Intermediate Hamiltonians for the cut-off Coulomb potential

In the continuum in three dimensions, H = −½∇² + V(r) in atomic units, with V(r) = −1/(r + 2). Bound the lowest level E with ℓ = 1, by splitting off a solvable Coulomb Hamiltonian H₀ and projecting the rest on N functions. Errors, in brackets, are relative to the binding energy.

Bounds are rounded outwards (lower ones down, upper ones up), and the Sturmians' κ and Z in the safe direction. Errors come from the printed numbers.

Write H = H₀ + W with W > 0. By Cauchy–Schwarz, W ≥ Σ|i⟩(B⁻¹)ᵢⱼ⟨j| for any N functions, where Bᵢⱼ = ⟨i|1/W|j⟩. Bazley takes H₀'s lowest eigenstates, so the levels are bounded below by those of an N×N matrix, but capped at the first level of H₀ that is left out. Ritz's upper bound uses ⟨i|W|j⟩ in place of B⁻¹. Integrals and eigenvalues are enclosed in interval arithmetic, and errors are measured from the middle of a validated node count's interval. The tables give that matrix's lowest eigenvalue, the cap, and the resulting bounds.

For ℓ = 1, −0.065732008 < E < −0.065732007, and the next level is between −0.03527 and −0.03526. The base potential −1/r leaves W = 2/(r(2 + r)), with 1/W = r + 0.5r². H₀'s levels begin −1/8, −1/18 and −1/32, and its first two reduced radial functions are r²e^(−r/2) and (1 − r/6)r²e^(−r/3). In the first, ⟨1/W⟩ = 20, whose inverse 0.0500000 replaces ⟨W⟩ ≈ 0.0924476. For N = 2, with normalized functions, B ≈ [[20.00000, −14.50967], [−14.50967, 102.5000]] and B⁻¹ ≈ [[0.0557226, 0.00788796], [0.00788796, 0.0108727]].
N | matrix's lowest | cap | lower | Ritz | lower, next level
1 | −0.07500 | −1/18 | −0.0750 (14%) | −0.0325 (51%) | −0.0556 (58%)
2 | −0.07159 | −1/32 | −0.0716 (8.9%) | −0.0630 (4.2%) | −0.0424 (20%)
3 | −0.07078 | −0.02 | −0.0708 (7.7%) | −0.0636 (3.2%) | −0.0404 (15%)
4 | −0.07044 | −1/72 | −0.0705 (7.3%) | −0.0639 (2.8%) | −0.0397 (13%)
6 | −0.07015 | −1/128 | −0.0702 (6.8%) | −0.0640 (2.6%) | −0.0392 (11%)

The deeper base −2.9/r, tuned for N = 6, has the levels −1.05125, −841/1800 and −841/3200. In its lowest state, ⟨1/W⟩ ≈ 0.716123, whose inverse 1.39641 replaces ⟨W⟩ ≈ 1.82312. For N = 2, with normalized functions, B ≈ [[0.716123, −0.284192], [−0.284192, 1.95912]] and B⁻¹ ≈ [[1.48171, 0.214938], [0.214938, 0.541612]].
N | matrix's lowest | cap | lower | Ritz | lower, next level
1 | 0.3452 | −841/1800 | −0.468 (612%) | 0.772 (1270%) | −0.468 (1230%)
2 | −0.02667 | −841/3200 | −0.263 (300%) | −0.0051 (92%) | −0.263 (646%)
3 | −0.06312 | −0.1682 | −0.169 (157%) | −0.0613 (6.7%) | −0.169 (379%)
4 | −0.0657120 | −841/7200 | −0.1169 (78%) | −0.065643 (0.14%) | −0.1169 (231%)
6 | −0.06574502 | −841/12800 | −0.065746 (0.021%) | −0.065718 (0.021%) | −0.0658 (87%)
The cap sets the lower bound on E at N = 1, 2, 3 and 4.

Bound Coulomb states are not complete, but the Sturmians Sₙ, which are r² e^(−κr) times Laguerre polynomials orthonormal in the weight 1/r, are. With a base −Z/r, they make H₀ + ½κ² diagonal, with entries κ(n + 2) − Z for n = 0, 1, …. Projecting W on Sₙ/r then proves E ≥ −½κ² if that diagonal plus B⁻¹ is positive, and no omitted entry is negative. Any Z ≥ 1 keeps W positive, and Z is taken about as large as the omitted entries allow. The Ritz column uses its own κ, at which −½κ² is its result. For N = 1, κ = 0.36289 and Z = 1.08 give the entries −0.35422 and 0.00867, and B⁻¹ ≈ 0.354242 lifts the first to 0.000022. For N = 2, κ = 0.3625826 and Z = 1.45 give the entries −0.7248348, −0.3622522 and 0.0003304. Then B ≈ [[1.3556076, −0.17713593], [−0.17713593, 1.4540469]], and the sum [[0.02477442, 0.09131942], [0.09131942, 0.3366083]] has determinant 3.9×10⁻⁸.
N | κ | Z | lower | Sturmian Ritz | time
1 | 0.36289 | 1.08 | −0.06585 (0.18%) | −0.0616 (6.3%) | 80 ms
2 | 0.3625826 | 1.45 | −0.0657331 (0.0017%) | −0.065708 (0.037%) | 0.2 s
3 | 0.36257999 | 1.81 | −0.06573213 (0.00019%) | −0.0657300 (0.0031%) | 0.4 s
From below, two Sturmians beat the best result with six bound states.